Spectral gap of a quantum graph with eleven vertices and 13 wires

The wires are AC, AH, BD, BF, CF, CI, DG, EF, EJ, FG, GK of length 1; AB, DE of length 2. The Hamiltonian is −d²/dx², with ψ continuous and outgoing slopes that add up to zero at each vertex, so λ₁ = 0. Bound the gap λ₂. Does an extra wire raise it or lower it?

Bounds are rounded outwards (lower ones down, upper ones up). Percentages and ratios come from the printed bounds.

Cutting AH, CI, EJ or GK disconnects the graph, so rearrangement compares it only with an interval of the same length 15 (Nicaise): λ₂ ≥ π²/225 ≥ 0.0438.

From above, take ψ linear on each wire, with A = 6, B = 0, C = 4, D = −3, E = −4, F = −1, G = −3, H = 7, I = 5, J = −5, K = −4.

wire | ℓ | ∫ψ′² | ∫ψ | ∫ψ²
AB | 2 | 18 | 6 | 24
AC | 1 | 4 | 5 | 76/3
AH | 1 | 1 | 13/2 | 127/3
BD | 1 | 9 | −3/2 | 3
BF | 1 | 1 | −1/2 | 1/3
CF | 1 | 25 | 3/2 | 13/3
CI | 1 | 1 | 9/2 | 61/3
DE | 2 | 1/2 | −7 | 74/3
DG | 1 | 0 | −3 | 9
EF | 1 | 9 | −5/2 | 7
EJ | 1 | 1 | −9/2 | 61/3
FG | 1 | 4 | −2 | 13/3
GK | 1 | 1 | −7/2 | 37/3
all | 15 | 149/2 | −1 | 592/3

With its mean removed, λ₂ ≤ (149/2)/(592/3 − (−1)²/15) = 2235/5918 ≤ 0.3777.

On all such functions, ∫ψ′² − 0.36∫ψ² has the diagonal (2.02, 2.02, 2.64, 2.02, 2.02, 3.52, 2.64, 0.88, 0.88, 0.88, 0.88) and the off-diagonals −1.06 for ℓ = 1 and −0.62 for ℓ = 2. Of its pivots 2.02, 1.83, 2.03, 1.39, 1.74, 0.650, −4.41, 0.641, 0.691, 0.190, 0.167, one is negative, so these functions' gap exceeds 0.36. The rest of a general ψ vanishes at the vertices, adds its energy without a cross term, and costs at least π²/4. By Cauchy–Schwarz, 1/λ₂ ≤ 1/0.36 + 4/π², so λ₂ ≥ 0.3141. Dividing the wires into equal elements, the same two arguments give:

length | nodes | lower | upper | width/upper | time
1 | 13 | 0.354 | 0.368 | 3.8% | 2 ms
1/2 | 28 | 0.3564 | 0.3597 | 0.92% | 2 ms
1/4 | 58 | 0.35686 | 0.35768 | 0.23% | 3 ms
1/8 | 118 | 0.35697 | 0.35718 | 0.059% | 10 ms

On a wire of length ℓ, a solution of energy k² is fixed by its end values, which allows an exact count. The number of levels below k² is Σ⌊kℓ/π⌋ plus the number of negative Gaussian pivots of the vertex matrix with diagonal Σ cot kℓ and off-diagonals −1/sin kℓ.

Here every kℓ is below π, so only the pivots count.

k | pivots, A to K | count
0.5975 | 3.33, 2.99, 3.35, 2.24, 2.82, 0.733, −14.1, 0.956, 1.08, 0.232, 9.3×10⁻⁵ | 1
0.59751 | 3.33, 2.99, 3.35, 2.24, 2.82, 0.733, −14.1, 0.956, 1.08, 0.232, −0.00024 | 2

The count alone gives 0.357006 ≤ λ₂ ≤ 0.357019, and its lower bound is 8.2 times the first one.

An extra wire adds both a connection and some length. The same count is repeated for four of the 55 pairs of vertices, starting where the trial ψ differs most.

added | ℓ | trial ψ at its vertices | new λ₂ ≥ | new λ₂ ≤ | change of midpoint
HJ | 1 | 7, −5 | 0.48410 | 0.48411 | +36%
HJ | 3 | 7, −5 | 0.33479 | 0.33480 | −6.2%
HJ | 8 | 7, −5 | 0.13005 | 0.13006 | −64%
CE | 1 | 4, −4 | 0.48832 | 0.48833 | +37%
CE | 3 | 4, −4 | 0.41036 | 0.41037 | +15%
CE | 8 | 4, −4 | 0.17947 | 0.17948 | −50%
BC | 1 | 0, 4 | 0.38378 | 0.38379 | +7.5%
BC | 3 | 0, 4 | 0.34649 | 0.34650 | −2.9%
BC | 8 | 0, 4 | 0.17731 | 0.17732 | −50%
HI | 1 | 7, 5 | 0.30389 | 0.30391 | −15%
HI | 3 | 7, 5 | 0.21533 | 0.21535 | −40%
HI | 8 | 7, 5 | 0.10541 | 0.10542 | −70%

Among these, the largest rise is 37%, for CE of length 1, and the largest fall is 70%, for HI of length 8.